Turning an unconverged T2′ solve into a rigorous bound

Example 1: oxirene, in cc-pVDZ

Oxirene (C₂H₂O, SMILES C1=CO1, with its heavy atoms numbered from the left). Its nuclei are fixed at these points, in Å:
C1 0 −0.636 0.453
C2 0 0.636 0.453
O 0 0 −0.867
H4 0 −1.649 0.747
H5 0 1.649 0.747
We keep 16 electrons in 49 localized RHF/cc-pVDZ orbitals, and freeze 6 core electrons. Filled in Hartree–Fock: 1 = σ(C1–C2), 2 = πx(C1–C2), 3 = σ(C1–C2–O), 4 = sp(C1) − sp(C2) − py(O), 5 = σ(C1–H4), 6 = σ(C2–H5), 7 = s(O), 8 = px(O). Empty: 9 = σ*(C1–C2), 10 = πx*(C1–C2), 11 = σ*(C1–O), 12 = σ*(C1–H4), 13 = σ*(C2–O), 14 = σ*(C2–H5). Outer (empty, and beyond the valence shells): 15–23 = s, px, py, pz, dxy, dyz, dz², dxz, dx²−y² on C1; 24–32 = s, px, py, pz, dxy, dyz, dz², dxz, dx²−y² on C2; 33–41 = s, px, py, pz, dxy, dyz, dz², dxz, dx²−y² on O; 42–45 = s, px, py, pz on H4; 46–49 = s, px, py, pz on H5.

H is the Hamiltonian in these orbitals, defined by its integrals rounded to doubles, and E₀ is its lowest singlet energy, in this finite basis and not the continuum. Energies are in millihartree, measured from the Hartree–Fock energy, rounded to −151.59394 hartree. Hartree–Fock means the solution that our iterations reach, which need not be the lowest. Bounds are proved, rounding errors included, and other numbers are only computed. The bounds are rounded outwards, and the windows between them come from the printed numbers. A solve can stop short of its optimum, usually by under 0.1 millihartree, so two solves of the same program can differ slightly.

A lower bound L comes from a semidefinite program that writes H − L as a sum of squares, plus terms that vanish at this electron number and spin. The P, Q and G conditions supply the squares O†O in which O is a sum of terms a_p a_q (P), of terms a†_p a†_q (Q), or of terms a†_p a_q and a constant (G). The T2′ condition supplies (C + u)†(C + u) + (C + v)(C + v)†, whose three-body parts cancel. Here C is a sum of cubic terms a†_p a_q a_r, and u and v are sums of single annihilators. We use the doublet part of T2′, in which C has spin ½ and is a sum of terms E_pq a_r, where E_pq = a†_p↑ a_q↑ + a†_p↓ a_q↓. The dual program minimizes the energy over one- and two-electron density matrices that give the vanishing terms a zero mean and no allowed square a negative one. No real state need have these relaxed density matrices.

An upper bound comes from a trial state, for which we try two or more choices of orbitals and starting point, suggested by a rough solve with T2′, and keep the most promising. Apart from the bound, we compute the state's second-order perturbation correction, from a random sample of its terms if there are too many to sum.

A selected-CI trial state of about 500,000 determinants in natural orbitals gives E₀ ≤ −453.8, and second-order perturbation theory would lower its energy by 25.2. P, Q and G give E₀ ≥ −627.3, so the window between the bounds is 173.5 wide.

An iterative solver never satisfies the identity exactly. Any coefficients prove some bound. Subtract the Q, G and T2′ squares and the vanishing terms from H, choosing the latter so that no one-electron part is left. What remains is a constant c plus a sum over pairs of electrons of one two-electron operator K, which in an exact certificate would be the Gram matrix of the P squares. Each pair contributes at least K's lowest eigenvalue λ for its spin. A singlet of N = 16 electrons has N(N + 2)/8 = 36 singlet pairs and 3N(N − 2)/8 = 84 triplet pairs. So E₀ ≥ c + 36 λ(singlet) + 84 λ(triplet). In the tables we round c and each λ down, and work out that bound from them.

We add T2′, and solve with an augmented Lagrangian method that works on the squares' coefficients directly. It penalizes the identity's squared error, its Lagrange multipliers are the density matrices, and each step is one quasi-Newton update. We stop after various numbers of steps. The energy of the density matrices is no bound, as they aren't yet feasible or optimal.
steps | energy of the density matrices | c | λ(singlet) | λ(triplet) | E₀ ≥
20 | −506.4 | −1325.40 | −49.1 | −23.7 | −5083.8
45 | −486.4 | −630.23 | −19.7 | −5.79 | −1825.8
75 | −479.5 | −508.32 | −6.21 | −1.62 | −868.0
115 | −481.6 | −493.38 | −4.04 | −0.986 | −721.7
165 | −484.5 | −477.73 | −6.61 | −0.939 | −794.6
225 | −484.9 | −478.30 | −7.52 | −0.545 | −794.8
380 | −484.3 | −484.15 | −0.935 | −0.0856 | −525.1
620 | −484.2 | −484.33 | −2.17 | −0.0976 | −570.7
860 | −484.3 | −484.27 | −0.690 | −0.0321 | −511.9

Look at step 165, where the eigenvalues cost about 36·6.61 + 84·0.939 = 316.8. That assumes that every pair sits in K's lowest eigenvector. Here are its three lowest for each spin, with their largest components on pairs of orbitals, and the number of pairs that the trial state has in each.
spin | eigenvalue | largest components | pairs in the trial state
singlet | −6.61 | 0.28 (49,46) + 0.22 (46,14) + 0.21 (42,12) | 0.000
singlet | −5.08 | 0.30 (10,7) − 0.27 (35,16) − 0.23 (33,16) | 0.006
singlet | −4.73 | 0.62 (10,7) − 0.38 (10,3) + 0.24 (11,10) | 0.024
triplet | −0.939 | 0.49 (10,6) − 0.30 (28,6) + 0.28 (14,10) | 0.29
triplet | −0.877 | 0.39 (10,6) − 0.37 (28,6) − 0.32 (14,10) | 0.30
triplet | −0.853 | 0.72 (14,6) − 0.27 (24,6) + 0.26 (46,6) | 0.050

One remedy bounds the remainder with P, Q and G in place of P alone. We hold that step's T2′ squares fixed, multiply their sum by a factor θ, and solve the cheaper program for the other squares. Taking θ below 1 leaves a share of H to absorb the error. For an exact certificate it would cost at most (1 − θ) times the gain of T2′ over P, Q and G.
θ | E₀ ≥ | window
1 | −516.0 | 62.2
0.995 | −490.5 | 36.7
0.98 | −487.1 | 33.3
0.97 | −488.0 | 34.2
0.8 | −509.3 | 55.5

Another remedy repairs the identity. From step 165 we stop optimizing the bound, and only minimize the identity's squared error over the coefficients of all the squares.
repair steps | c | λ(singlet) | λ(triplet) | E₀ ≥
2 | −475.53 | −3.75 | −0.539 | −655.9
5 | −487.03 | −1.30 | −0.251 | −555.0
10 | −486.75 | −0.211 | −0.0563 | −499.1
20 | −484.87 | −0.0184 | −0.0030 | −485.8
40 | −484.86 | −0.0001 | −0.0001 | −484.9

Such a direct repair can cost the bound more than it needs to. A gradual one first goes on optimizing with the density matrices held fixed, while it raises the penalty on the error in three stages of 40 steps. Here are both, from each stop. From the 30th repair step on we check the bound now and then, until the error is negligible or we reach 300 steps, and give the best.
steps | E₀ ≥, after a direct repair | after a gradual one
20 | −583.0 | −492.7
45 | −492.1 | −487.0
75 | −486.7 | −485.7
115 | −485.4 | −485.1
165 | −484.9 | −484.7
225 | −484.6 | −484.5
380 | −484.4 | −484.4
620 | −484.4 | −484.4
860 | −484.4 | −484.4
A converged solve gives E₀ ≥ −484.4, a window of 30.6.

Example 2: nitromethane with its C–N bond stretched to 1.70 Å, in the valence orbitals of 6-31G

The definitions and methods carry over from above, with every symbol now referring to this example.

Nitromethane (CH₃NO₂, SMILES C[N+](=O)[O-], with its heavy atoms numbered from the left), with its C–N bond stretched from 1.47 to 1.70 Å. Its nuclei are fixed at these points, in Å:
C −1.464 0.004 0
N 0.236 0.006 0
O3 0.786 −0.002 1.072
O4 0.786 −0.002 −1.072
H5 −1.802 −1.033 0
H6 −1.825 0.496 0.9
H7 −1.825 0.496 −0.9
We keep 24 electrons in 19 localized RHF/6-31G valence orbitals, freeze 8 core electrons and leave out everything beyond the span of the intrinsic atomic orbitals (built on a minimal ANO-RCC basis). Filled in Hartree–Fock: 1 = σ(C–N), 2 = σ(C–H5), 3 = σ(C–H6), 4 = σ(C–H7), 5 = σ(N–O3), 6 = π(N–O3), 7 = σ(N–O4), 8 = π(N–O4), 9 = s(O3), 10 = p(O3), 11 = s(O4), 12 = p(O4). Empty: 13 = σ*(C–N), 14 = σ*(C–H5), 15 = σ*(C–H6), 16 = σ*(C–H7), 17 = σ*(N–O3), 18 = π*(O3–N–O4), 19 = σ*(N–O4).

Energies are in millihartree, measured from the Hartree–Fock energy, rounded to −243.50608 hartree.

A selected-CI trial state of about 500,000 determinants in localized orbitals gives E₀ ≤ −266.8, and second-order perturbation theory would lower its energy by 0.46. P, Q and G give E₀ ≥ −334.6, so the window between the bounds is 67.8 wide.

A singlet of N = 24 electrons has N(N + 2)/8 = 78 singlet pairs and 3N(N − 2)/8 = 198 triplet pairs. So E₀ ≥ c + 78 λ(singlet) + 198 λ(triplet).

We add T2′, and solve with an augmented Lagrangian method that works on the squares' coefficients directly. We stop after various numbers of steps.
steps | energy of the density matrices | c | λ(singlet) | λ(triplet) | E₀ ≥
20 | −262.4 | −1049.88 | −68.9 | −21.9 | −10760.3
45 | −266.2 | −423.56 | −15.1 | −4.05 | −2403.3
75 | −269.4 | −275.98 | −3.38 | −1.38 | −812.9
115 | −272.0 | −262.90 | −1.79 | −0.905 | −581.8
165 | −271.5 | −268.92 | −1.42 | −0.521 | −482.9
225 | −270.6 | −270.40 | −0.595 | −0.301 | −376.5
380 | −270.3 | −270.39 | −0.216 | −0.0793 | −303.0

Look at step 115, where the eigenvalues cost about 78·1.79 + 198·0.905 = 318.8.
spin | eigenvalue | largest components | pairs in the trial state
singlet | −1.79 | 0.75 (11,10) + 0.34 (12,10) + 0.18 (11,9) | 0.94
singlet | −1.48 | 0.38 (12,9) + 0.32 (10,7) − 0.28 (12,5) | 0.92
singlet | −1.30 | 0.35 (12,10) − 0.33 (12,12) + 0.32 (10,9) | 0.92
triplet | −0.905 | 0.74 (12,10) − 0.40 (12,11) − 0.19 (9,8) | 2.76
triplet | −0.639 | 0.51 (10,6) + 0.43 (18,10) − 0.26 (12,8) | 1.80
triplet | −0.621 | 0.43 (12,8) + 0.34 (18,12) − 0.32 (11,10) | 2.02

One remedy bounds the remainder with P, Q and G in place of P alone.
θ | E₀ ≥ | window
1 | −276.5 | 9.7
0.995 | −271.8 | 5.0
0.98 | −271.8 | 5.0
0.97 | −272.2 | 5.4
0.8 | −281.8 | 15.0

Another remedy repairs the identity. From step 115 we stop optimizing the bound, and only minimize the identity's squared error over the coefficients of all the squares.
repair steps | c | λ(singlet) | λ(triplet) | E₀ ≥
2 | −267.68 | −0.928 | −0.417 | −422.7
5 | −270.37 | −0.487 | −0.0845 | −325.1
10 | −270.34 | −0.0631 | −0.0303 | −281.3
20 | −270.57 | −0.0012 | −0.0005 | −270.8
40 | −270.58 | −0.0001 | −0.0001 | −270.7

steps | E₀ ≥, after a direct repair | after a gradual one
20 | −328.3 | −272.3
45 | −277.4 | −271.1
75 | −271.1 | −270.7
115 | −270.6 | −270.5
165 | −270.4 | −270.4
225 | −270.4 | −270.4
380 | −270.3 | −270.3
A converged solve gives E₀ ≥ −270.3, a window of 3.5.

Example 3: trifluoroacetic acid with its C2–O1–H angle at 85°, in STO-3G

The definitions and methods carry over from above, with every symbol now referring to this example.

Trifluoroacetic acid (C₂HF₃O₂, SMILES OC(=O)C(F)(F)F, with its heavy atoms numbered from the left), with its C2–O1–H angle set to 85°. Its nuclei are fixed at these points, in Å:
O1 1.083 −1.491 0
C2 −0.124 −0.965 0
O3 −1.161 −1.549 0
C4 −0.011 0.591 0
F5 0.65 1.023 −1.078
F6 −1.21 1.166 0
F7 0.65 1.023 1.078
H 0.618 −2.346 0
We keep 42 electrons in 29 localized RHF/STO-3G orbitals, and freeze 14 core electrons. Filled in Hartree–Fock: 1 = sp(O1), 2 = pz(O1), 3 = σ(O1–C2), 4 = σ(O1–H), 5 = σ(C2–O3), 6 = πz(C2–O3), 7 = σ(C2–C4), 8 = sp(O3), 9 = p(O3), 10 = σ(C4–F5), 11 = σ(C4–F6), 12 = σ(C4–F7), 13 = s(F5), 14 = p(F5), 15 = p′(F5), 16 = s(F6), 17 = pz(F6), 18 = p(F6), 19 = s(F7), 20 = p(F7), 21 = p′(F7). Empty: 22 = σ*(O1–C2), 23 = σ*(O1–H), 24 = σ*(C2–O3), 25 = πz*(C2–O3), 26 = σ*(C2–C4), 27 = σ*(C4–F5), 28 = σ*(C4–F6), 29 = σ*(C4–F7).

Energies are in millihartree, measured from the Hartree–Fock energy, rounded to −517.14042 hartree.

A selected-CI trial state of about 1 million determinants in localized orbitals gives E₀ ≤ −301.1, and second-order perturbation theory would lower its energy by 2.3. P, Q and G give E₀ ≥ −384.3, so the window between the bounds is 83.2 wide.

A singlet of N = 42 electrons has N(N + 2)/8 = 231 singlet pairs and 3N(N − 2)/8 = 630 triplet pairs. So E₀ ≥ c + 231 λ(singlet) + 630 λ(triplet).

We add T2′, and solve with an augmented Lagrangian method that works on the squares' coefficients directly. We stop after various numbers of steps.
steps | energy of the density matrices | c | λ(singlet) | λ(triplet) | E₀ ≥
20 | −305.3 | −1463.95 | −41.5 | −21.8 | −24784.5
45 | −308.4 | −410.66 | −18.0 | −4.75 | −7561.2
75 | −312.7 | −311.82 | −7.75 | −2.94 | −3954.3
115 | −308.1 | −306.10 | −3.58 | −1.34 | −1977.3
165 | −307.6 | −311.96 | −6.90 | −1.40 | −2787.9
225 | −307.5 | −304.96 | −4.72 | −0.605 | −1776.5
380 | −307.0 | −306.99 | −0.167 | −0.0846 | −398.9

Look at step 165, where the eigenvalues cost about 231·6.90 + 630·1.40 = 2475.9.
spin | eigenvalue | largest components | pairs in the trial state
singlet | −6.90 | 0.42 (18,14) + 0.42 (18,15) + 0.40 (21,18) | 0.99
singlet | −3.13 | 0.51 (21,15) − 0.38 (18,15) + 0.26 (20,1) | 0.99
singlet | −2.29 | 0.35 (20,15) − 0.30 (21,16) + 0.28 (19,14) | 0.99
triplet | −1.40 | 0.66 (13,10) − 0.55 (19,12) − 0.16 (18,17) | 2.91
triplet | −1.27 | 0.53 (13,10) + 0.44 (19,12) + 0.40 (16,11) | 2.88
triplet | −0.949 | 0.79 (15,14) + 0.24 (18,11) − 0.22 (21,12) | 2.86

One remedy bounds the remainder with P, Q and G in place of P alone.
θ | E₀ ≥ | window
1 | −319.5 | 18.4
0.995 | −308.7 | 7.6
0.99 | −308.5 | 7.4
0.97 | −309.3 | 8.2
0.95 | −310.5 | 9.4

Another remedy repairs the identity. From step 165 we stop optimizing the bound, and only minimize the identity's squared error over the coefficients of all the squares.
repair steps | c | λ(singlet) | λ(triplet) | E₀ ≥
2 | −306.01 | −0.808 | −0.254 | −652.7
5 | −306.18 | −0.319 | −0.101 | −443.5
10 | −307.30 | −0.0780 | −0.0438 | −353.0
20 | −307.31 | −0.0040 | −0.0015 | −309.2
40 | −307.29 | −0.0001 | −0.0001 | −307.4
80 | −307.29 | −0.0001 | −0.0001 | −307.4

steps | E₀ ≥, after a direct repair | after a gradual one
20 | −379.3 | −311.5
45 | −315.0 | −308.7
75 | −309.3 | −307.9
115 | −307.7 | −307.5
165 | −307.3 | −307.3
225 | −307.2 | −307.2
380 | −307.1 | −307.1
A converged solve gives E₀ ≥ −307.1, a window of 6.0.

Example 4: diphosphane with its H3–P1–P2–H5 dihedral at 120°, in cc-pVDZ

The definitions and methods carry over from above, with every symbol now referring to this example.

Diphosphane (H₄P₂, SMILES PP, with its heavy atoms numbered from the left), turned about its P1–P2 bond so that the dihedral H3–P1–P2–H5 is 120° (from 180°). Its nuclei are fixed at these points, in Å:
P1 −1.069 −0.126 −0.057
P2 1.069 0.126 −0.057
H3 −1.319 1.191 −0.443
H4 −1.201 0.195 1.295
H5 1.201 −0.195 1.295
H6 1.319 −1.191 −0.443
We keep 14 electrons in 46 localized RHF/cc-pVDZ orbitals, and freeze 20 core electrons. Filled in Hartree–Fock: 1 = sp(P1), 2 = σ(P1–P2), 3 = σ(P1–H3), 4 = σ(P1–H4), 5 = sp(P2), 6 = σ(P2–H5), 7 = σ(P2–H6). Empty: 8 = σ*(P1–P2), 9 = σ*(P1–H3), 10 = σ*(P1–H4), 11 = σ*(P2–H5), 12 = σ*(P2–H6). Outer (empty, and beyond the valence shells): 13–21 = s, px, py, pz, dxy, dyz, dz², dxz, dx²−y² on P1; 22–30 = s, px, py, pz, dxy, dyz, dz², dxz, dx²−y² on P2; 31–34 = s, px, py, pz on H3; 35–38 = s, px, py, pz on H4; 39–42 = s, px, py, pz on H5; 43–46 = s, px, py, pz on H6.

Energies are in millihartree, measured from the Hartree–Fock energy, rounded to −683.78702 hartree.

A selected-CI trial state of about 500,000 determinants in localized orbitals gives E₀ ≤ −289.2, and second-order perturbation theory would lower its energy by 13.2. P, Q and G give E₀ ≥ −393.7, so the window between the bounds is 104.5 wide.

A singlet of N = 14 electrons has N(N + 2)/8 = 28 singlet pairs and 3N(N − 2)/8 = 63 triplet pairs. So E₀ ≥ c + 28 λ(singlet) + 63 λ(triplet).

We add T2′, and solve with an augmented Lagrangian method that works on the squares' coefficients directly. We stop after various numbers of steps.
steps | energy of the density matrices | c | λ(singlet) | λ(triplet) | E₀ ≥
20 | −308.4 | −1162.34 | −34.3 | −12.8 | −2929.2
45 | −302.9 | −401.83 | −9.19 | −2.42 | −811.7
75 | −310.3 | −320.93 | −3.86 | −1.18 | −503.4
115 | −308.7 | −314.95 | −4.99 | −0.685 | −497.9
165 | −307.8 | −307.51 | −4.06 | −0.578 | −457.7
225 | −308.9 | −304.09 | −4.48 | −0.314 | −449.4
380 | −308.3 | −308.32 | −0.665 | −0.0367 | −329.3

Look at step 45, where the eigenvalues cost about 28·9.19 + 63·2.42 = 409.8.
spin | eigenvalue | largest components | pairs in the trial state
singlet | −9.19 | 0.26 (1,1) − 0.24 (8,8) + 0.23 (5,5) | 0.34
singlet | −8.01 | 0.32 (10,10) + 0.25 (5,5) − 0.23 (12,12) | 0.23
singlet | −7.48 | 0.41 (8,8) − 0.26 (12,12) − 0.23 (9,9) | 0.088
triplet | −2.42 | 0.22 (10,1) + 0.21 (11,5) − 0.16 (12,10) | 0.082
triplet | −2.35 | 0.37 (10,4) + 0.28 (9,4) − 0.26 (4,1) | 0.27
triplet | −2.29 | 0.26 (12,8) + 0.24 (9,8) − 0.23 (10,8) | 0.13

One remedy bounds the remainder with P, Q and G in place of P alone.
θ | E₀ ≥ | window
1 | −454.9 | 165.7
0.995 | −430.8 | 141.6
0.98 | −378.9 | 89.7
0.95 | −335.2 | 46.0
0.9 | −326.6 | 37.4

Another remedy repairs the identity. From step 45 we stop optimizing the bound, and only minimize the identity's squared error over the coefficients of all the squares.
repair steps | c | λ(singlet) | λ(triplet) | E₀ ≥
2 | −372.62 | −5.64 | −1.38 | −617.5
5 | −340.06 | −2.21 | −0.580 | −438.5
10 | −311.07 | −0.546 | −0.173 | −337.3
20 | −312.33 | −0.0135 | −0.0043 | −313.0
40 | −312.33 | −0.0001 | −0.0001 | −312.4

steps | E₀ ≥, after a direct repair | after a gradual one
20 | −372.3 | −315.8
45 | −312.4 | −310.1
75 | −309.8 | −309.2
115 | −308.9 | −308.7
165 | −308.5 | −308.5
225 | −308.4 | −308.4
380 | −308.3 | −308.3
A converged solve gives E₀ ≥ −308.3, a window of 19.1.

Example 5: the molecule CH₄BrN₃ (SMILES NN=NCBr) with its N3–C bond stretched to 1.80 Å, in the valence orbitals of 6-31G

The definitions and methods carry over from above, with every symbol now referring to this example.

The molecule CH₄BrN₃ (SMILES NN=NCBr, with its heavy atoms numbered from the left), with its N3–C bond stretched from 1.37 to 1.80 Å. Its nuclei are fixed at these points, in Å:
N1 1.27 −2.113 0
N2 0.035 −2.551 0
N3 −0.962 −1.847 0
C −1.318 −0.082 0
Br 0.164 1.419 0
H6 1.541 −1.135 0
H7 1.978 −2.826 0
H8 −1.884 0.178 0.895
H9 −1.884 0.178 −0.895
We keep 30 electrons in 24 localized RHF/6-31G valence orbitals, freeze 36 core electrons and leave out everything beyond the span of the intrinsic atomic orbitals (built on a minimal ANO-RCC basis). Filled in Hartree–Fock: 1 = pz(N1), 2 = σ(N1–N2), 3 = σ(N1–H6), 4 = σ(N1–H7), 5 = sp(N2), 6 = σ(N2–N3), 7 = πz(N2–N3), 8 = sp(N3), 9 = σ(N3–C), 10 = σ(C–Br), 11 = σ(C–H8), 12 = σ(C–H9), 13 = s(Br), 14 = p(Br), 15 = pz(Br). Empty: 16 = σ*(N1–N2), 17 = σ*(N1–H6), 18 = σ*(N1–H7), 19 = σ*(N2–N3), 20 = πz*(N2–N3), 21 = σ*(N3–C), 22 = σ*(C–Br), 23 = σ*(C–H8), 24 = σ*(C–H9).

Energies are in millihartree, measured from the Hartree–Fock energy, rounded to −2775.33127 hartree.

A selected-CI trial state of about 500,000 determinants in localized orbitals gives E₀ ≤ −303.1, and second-order perturbation theory would lower its energy by 1.7. P, Q and G give E₀ ≥ −398.2, so the window between the bounds is 95.1 wide.

A singlet of N = 30 electrons has N(N + 2)/8 = 120 singlet pairs and 3N(N − 2)/8 = 315 triplet pairs. So E₀ ≥ c + 120 λ(singlet) + 315 λ(triplet).

We add T2′, and solve with an augmented Lagrangian method that works on the squares' coefficients directly. We stop after various numbers of steps.
steps | energy of the density matrices | c | λ(singlet) | λ(triplet) | E₀ ≥
20 | −297.5 | −1246.42 | −49.2 | −19.6 | −13324.5
45 | −309.9 | −500.08 | −18.3 | −5.16 | −4321.5
75 | −310.3 | −325.24 | −5.89 | −1.88 | −1624.3
115 | −313.8 | −315.08 | −3.57 | −3.49 | −1842.9
165 | −311.2 | −304.11 | −2.74 | −2.55 | −1436.2
225 | −309.3 | −306.79 | −2.55 | −0.805 | −866.4
380 | −309.0 | −309.00 | −0.299 | −0.0521 | −361.3

Look at step 45, where the eigenvalues cost about 120·18.3 + 315·5.16 = 3821.4.
spin | eigenvalue | largest components | pairs in the trial state
singlet | −18.3 | 0.40 (9,9) − 0.39 (20,20) + 0.33 (7,7) | 0.76
singlet | −16.1 | 0.71 (20,20) − 0.39 (21,21) − 0.30 (7,7) | 0.41
singlet | −13.2 | 0.64 (15,15) + 0.33 (10,10) + 0.30 (21,21) | 0.82
triplet | −5.16 | 0.64 (20,6) − 0.62 (19,7) − 0.20 (20,8) | 0.25
triplet | −5.10 | 0.98 (15,14) − 0.09 (21,15) − 0.06 (14,10) | 2.95
triplet | −4.11 | 0.75 (21,20) + 0.48 (21,7) + 0.29 (20,9) | 0.12

One remedy bounds the remainder with P, Q and G in place of P alone.
θ | E₀ ≥ | window
1 | −574.9 | 271.8
0.995 | −547.9 | 244.8
0.95 | −427.4 | 124.3
0.9 | −374.4 | 71.3
0.8 | −344.9 | 41.8

Another remedy repairs the identity. From step 45 we stop optimizing the bound, and only minimize the identity's squared error over the coefficients of all the squares.
repair steps | c | λ(singlet) | λ(triplet) | E₀ ≥
2 | −402.25 | −9.92 | −2.10 | −2254.2
5 | −346.66 | −7.99 | −1.47 | −1768.6
10 | −316.16 | −2.70 | −2.10 | −1301.7
20 | −319.44 | −0.275 | −0.0929 | −381.8
40 | −318.36 | −0.0026 | −0.0006 | −318.9
80 | −318.35 | −0.0001 | −0.0001 | −318.4

steps | E₀ ≥, after a direct repair | after a gradual one
20 | −371.1 | −311.9
45 | −318.4 | −310.2
75 | −310.5 | −309.7
115 | −309.6 | −309.4
165 | −309.3 | −309.3
225 | −309.3 | −309.2
380 | −309.2 | −309.2
A converged solve gives E₀ ≥ −309.2, a window of 6.1.

Example 6: MnO(CO)₃⁻ with its Mn–C7 bond stretched to 4.00 Å (singlet), in the valence orbitals of 6-31G

The definitions and methods carry over from above, with every symbol now referring to this example.

MnO(CO)₃⁻, tetrahedral at the metal, with its Mn–C7 bond stretched from 1.91 to 4.00 Å. Its nuclei are fixed at these points, in Å:
Mn −0.388 −0.417 0
O2 −0.466 −2.045 0
C3 −1.257 0.262 −1.56
O4 −1.78 0.671 −2.498
C5 −1.257 0.262 1.56
O6 −1.78 0.671 2.498
C7 3.442 0.734 0
O8 4.544 1.065 0
We keep 44 electrons in 34 localized RHF/6-31G valence orbitals, freeze 32 core electrons and leave out everything beyond the span of the intrinsic atomic orbitals (built on a minimal ANO-RCC basis, with no 4p shell on Mn). Filled in Hartree–Fock: 1 = d(Mn), 2 = d′(Mn), 3 = σ(Mn–O2), 4 = σ(C3–Mn–C5), 5 = sp(O2), 6 = p(O2), 7 = pz(O2), 8 = sp(C3), 9 = σ(C3–O4), 10 = π(C3–O4), 11 = π′(C3–O4), 12 = sp(O4), 13 = sp(C5), 14 = σ(C5–O6), 15 = π(C5–O6), 16 = π′(C5–O6), 17 = sp(O6), 18 = sp(C7), 19 = σ(C7–O8), 20 = πz(C7–O8), 21 = π(C7–O8), 22 = sp(O8). Empty: 23 = sd(Mn), 24 = d′′(Mn), 25 = sd′(Mn), 26 = π*(Mn–C3–O4), 27 = π*(Mn–C5–O6), 28 = π*(C3–O4), 29 = σ*(C3–O4), 30 = π*(C5–O6), 31 = σ*(C5–O6), 32 = σ*(C7–O8), 33 = πz*(C7–O8), 34 = π*(C7–O8).

Energies are in millihartree, measured from the Hartree–Fock energy, rounded to −1562.24680 hartree.

A selected-CI trial state of about 1 million determinants in localized orbitals gives E₀ ≤ −496.2, and second-order perturbation theory would lower its energy by 23.5. P, Q and G give E₀ ≥ −729.7, so the window between the bounds is 233.5 wide.

A singlet of N = 44 electrons has N(N + 2)/8 = 253 singlet pairs and 3N(N − 2)/8 = 693 triplet pairs. So E₀ ≥ c + 253 λ(singlet) + 693 λ(triplet).

We add T2′, and solve with an augmented Lagrangian method that works on the squares' coefficients directly. We stop after various numbers of steps.
steps | energy of the density matrices | c | λ(singlet) | λ(triplet) | E₀ ≥
20 | −469.5 | −2316.93 | −45.4 | −36.1 | −38820.5
45 | −516.0 | −1161.36 | −31.2 | −10.4 | −16262.2
75 | −542.7 | −786.01 | −9.35 | −4.49 | −6263.2
115 | −550.6 | −658.88 | −6.35 | −2.88 | −4261.3
165 | −570.4 | −588.00 | −2.92 | −4.09 | −4161.2
225 | −563.8 | −576.04 | −3.56 | −1.57 | −2564.8
380 | −565.9 | −569.22 | −0.837 | −0.356 | −1027.7
620 | −565.0 | −565.07 | −0.573 | −0.210 | −855.6
860 | −564.5 | −564.92 | −0.583 | −0.353 | −957.1

Look at step 75, where the eigenvalues cost about 253·9.35 + 693·4.49 = 5477.1.
spin | eigenvalue | largest components | pairs in the trial state
singlet | −9.35 | 0.40 (7,7) + 0.34 (25,6) + 0.33 (6,6) | 0.71
singlet | −7.09 | 0.54 (5,5) + 0.50 (5,3) − 0.29 (12,11) | 0.82
singlet | −6.40 | 0.56 (24,24) − 0.44 (25,25) + 0.41 (25,23) | 0.17
triplet | −4.49 | 0.70 (25,24) + 0.31 (24,23) − 0.28 (24,6) | 0.20
triplet | −4.03 | 0.50 (25,24) + 0.40 (24,6) + 0.35 (25,7) | 0.86
triplet | −2.80 | 0.77 (28,25) − 0.34 (28,23) + 0.26 (28,26) | 0.14

One remedy bounds the remainder with P, Q and G in place of P alone.
θ | E₀ ≥ | window
1 | −846.0 | 349.8
0.99 | −799.8 | 303.6
0.98 | −773.4 | 277.2
0.97 | −756.1 | 259.9
0.9 | −702.9 | 206.7

Another remedy repairs the identity. From step 75 we stop optimizing the bound, and only minimize the identity's squared error over the coefficients of all the squares.
repair steps | c | λ(singlet) | λ(triplet) | E₀ ≥
2 | −750.51 | −6.67 | −3.72 | −5016.0
5 | −720.08 | −4.67 | −4.00 | −4673.6
10 | −669.88 | −3.19 | −3.53 | −3923.3
20 | −667.25 | −2.15 | −1.41 | −2188.4
40 | −669.27 | −0.359 | −0.223 | −914.7
80 | −666.17 | −0.0080 | −0.0055 | −672.1
160 | −666.06 | −0.0001 | −0.0001 | −666.2

steps | E₀ ≥, after a direct repair | after a gradual one
20 | −1119.0 | −604.0
45 | −775.1 | −587.2
75 | −666.1 | −578.7
115 | −599.5 | −571.7
165 | −578.8 | −567.6
225 | −569.6 | −565.7
380 | −565.5 | −564.7
620 | −564.6 | −564.5
860 | −564.5 | −564.5
A converged solve gives E₀ ≥ −564.4, a window of 68.2.